A sum of squares for two coupled anharmonic coordinates

(a) A particle in two dimensions has H = −∇² + V with V = x²y² + y⁴/4 + 2x² + y²/4 (ħ²/2m = 1). E₀ is its lowest energy. Enclose E₀ between a sum of squares and a Gaussian.
(b) As in (a), with V = x²y² + y⁴ + 2x² + y²/4.
(c) As in (a), with V = x²y² + 2y⁴ + 2x² + y²/4.

Bounds are rounded outwards (lower ones down, upper ones up). Gaps and percentages come from the rounded numbers as printed.

(a) For any real vector field W, H = ΣAᵢ†Aᵢ + U with Aᵢ = ∂ᵢ + Wᵢ and U = V + div W − |W|². So E₀ ≥ min U.

W = (x, y) has div W = 2 and |W|² = x² + y², so
  U = x²y² + y⁴/4 + x² − 3y²/4 + 2
    = (1/4)(y² − 3/2)² + x²y² + x² + 23/16
and E₀ ≥ 23/16 > 1.437.

W = (7x/5, 4y/5) has div W = 11/5 and |W|² = 49x²/25 + 16y²/25, so
  U = x²y² + y⁴/4 + x²/25 − 39y²/100 + 11/5
    = (1/4)(y² − 4/5)² + x²y² + x²/25 + y²/100 + 51/25
and E₀ ≥ 51/25 = 2.04.

Upper bound. Let ψ² be Gaussian with variances (α, β) and mean 0, so that its kinetic energy is 1/(4α) + 1/(4β). Here ⟨V⟩ = αβ + 3β²/4 + 2α + β/4. With α = 1/3 and β = 1/2, E₀ ≤ (3/4 + 1/2) + (1/6 + 3/16 + 2/3 + 1/8) = 115/48 < 2.396.

So 2.040 ≤ E₀ ≤ 2.396, a gap of 15% of the zero-point energy. Numerically (uncertified) E₀ ≈ 2.3737. On the same scale the lower bounds 1.437 and 2.040 miss it by 39% and 14%, and the upper by 0.94%.

(b) W = (5x/4, 5y/4) has div W = 5/2 and |W|² = 25x²/16 + 25y²/16, so
  U = x²y² + y⁴ + 7x²/16 − 21y²/16 + 5/2
    = (y² − 21/32)² + x²y² + 7x²/16 + 2119/1024
and E₀ ≥ 2119/1024 > 2.069.

W = (7x/5, y) has div W = 12/5 and |W|² = 49x²/25 + y², so
  U = x²y² + y⁴ + x²/25 − 3y²/4 + 12/5
    = (y² − 3/8)² + x²y² + x²/25 + 723/320
and E₀ ≥ 723/320 > 2.259.

Upper bound. Here ⟨V⟩ = αβ + 3β² + 2α + β/4. With α = 1/3 and β = 1/3, E₀ ≤ (3/4 + 3/4) + (1/9 + 1/3 + 2/3 + 1/12) = 97/36 < 2.695.

So 2.259 ≤ E₀ ≤ 2.695, a gap of 16% of the zero-point energy. Numerically (uncertified) E₀ ≈ 2.6743. On the same scale the lower bounds 2.069 and 2.259 miss it by 23% and 16%, and the upper by 0.77%.

(c) W = (7x/5, 7y/5) has div W = 14/5 and |W|² = 49x²/25 + 49y²/25, so
  U = x²y² + 2y⁴ + x²/25 − 171y²/100 + 14/5
    = 2(y² − 11/25)² + x²y² + x²/25 + y²/20 + 1508/625
and E₀ ≥ 1508/625 > 2.41.

Upper bound. Here ⟨V⟩ = αβ + 6β² + 2α + β/4. With α = 1/3 and β = 1/4, E₀ ≤ (3/4 + 1) + (1/12 + 3/8 + 2/3 + 1/16) = 47/16 < 2.94.

So 2.41 ≤ E₀ ≤ 2.94, a gap of 18% of the zero-point energy. Numerically (uncertified) E₀ ≈ 2.913. On the same scale the lower bound misses it by 17%, and the upper by 0.93%.